Two qubits with XX coupling, and one mode with transverse coupling

With Pauli matrices X, Y, Z and an untruncated oscillator a, in units of a's quantum,
H = 1.5(Z₁ + Z₂) + 0.25X₁X₂ + a†a + 0.5(X₁ + X₂)(a + a†).
Bound the ground energy E from below, by sums of squares and by constraints on the ground state's moments.

Bounds are rounded outwards (lower ones down, upper ones up). Gaps and percentages come from the printed numbers, unless stated otherwise.

H is real and commutes with Z₁Z₂(−1)^(a†a) and the relabelling (2 → 1, 1 → 2). A Ritz state with up to 8 quanta gives E ≤ −3.13653443, which is S ≈ 0.126 below the uncoupled level at −3.0104. Dropping the square A†A with A = 0.5(X₁ + X₂) + a leaves −0.5 + 1.5(Z₁ + Z₂) − 0.25X₁X₂, so E ≥ −3.5104, a gap of 3.0 S.

Any other squares A†A may be dropped too, if what remains acts on the qubits alone. Letting A combine a, a† and qubit operators of the same symmetry gives −3.1388, closing 99% of that gap. Further terms in A, the best pair first, with the runners-up in brackets:
X₁X₂a and X₁X₂a†: −3.13670, 99.96% closed (in their place, the pair with Z₁Z₂a would reach about −3.13689 and that with Y₁Y₂a −3.13713).

Pruned and rounded, such a certificate is H = R + Σ Qᵢⱼvᵢ†vⱼ, with Q positive semidefinite and given by its lower triangle:
v = (X₁ + X₂, i(Y₁ + Y₂), a, a†),
Q = [0.463; −0.401, 0.361; 0.314, −0.178, 0.902; 0.186, −0.178, 0, 0.098].
Expanding reproduces H's terms with oscillators, here up to adjoints and relabelling:
X₁a: 0.314 + 0.186 = 0.5
a†a: 0.902 + 0.098 = 1
iY₁a: 0.178 − 0.178 = 0
What remains is R = −1.746 + 0.698(Z₁ + Z₂) − 0.676X₁X₂ − 0.722Y₁Y₂, whose lowest eigenvalue gives E ≥ −3.144. This short version closes 98% of the first gap.

Allowing every A that is linear in the oscillator is the same as minimizing ⟨H⟩ over moments of degree 2 with all ⟨A†A⟩ ≥ 0, and gives −3.136550. An eigenstate also has ⟨[H, O]⟩ = 0, which that optimum violates. For example, with shares from unrounded bounds:
[H, X₁X₂a²] = −X₁a − X₂a − 2X₁X₂a² + 3i(X₁Y₂a² + Y₁X₂a²) has the mean −4.5e-4. Imposed alone, it closes under 1% of what is left.
A ground state has ⟨O†[H, O]⟩ ≥ 0 as well, since O cannot lower its energy. One case limits the fourth moment:
O = a²: ⟨X₁a†²a + X₂a†²a + 2a†²a²⟩ ≤ 0.

In the table O runs over the products whose commutator fits the degree, and ⟨Oᵢ†[H, Oⱼ]⟩ is a positive matrix.
constraints | moments | lower bound | gap/S | time
degree 2: squares | 19 | −3.136550 | 1.2e-4 | 10 ms
and [H, O] | 19 | −3.1365403 | 4.7e-5 | 10 ms
and O†[H, O] | 19 | −3.1365403 | 4.7e-5 | 30 ms
degree 4: squares alone | 44 | −3.136550 | 1.2e-4 | 20 ms
and O†[H, O] for O = a² | 44 | −3.1365373 | 2.3e-5 | 30 ms
and [H, O] | 44 | −3.1365357 | 1.0e-5 | 30 ms
and O†[H, O] | 44 | −3.13653446* | 2.4e-7 | 70 ms
*Proved, but the solver was too inaccurate to tell whether these constraints give more.
Squares of degree 4 alone gain nothing, as their quartic terms cannot cancel. The solver's residuals are bounded with the ground state's ‖aᵏψ‖ ≤ 1, which follows from taking those powers for O. Maximizing ⟨H⟩ under the last row's constraints gives E ≤ −3.1365344 with no trial state.

With ⟨H⟩ held below the Ritz bound, the sixth row encloses these moments of the equal mixture of ground states:
moment | first row's optimum (uncertified) | proved
⟨Z₁⟩ | −0.964 | [−0.9644, −0.9643]
⟨X₁X₂⟩ | 0.002 | [0.0016, 0.0017]
⟨X₁a⟩ | −0.150 | [−0.1500, −0.1499]
⟨a²⟩ | 0.150 | [0.1499, 0.1500]
⟨a†a⟩ | 0.056 | [0.0558, 0.0559]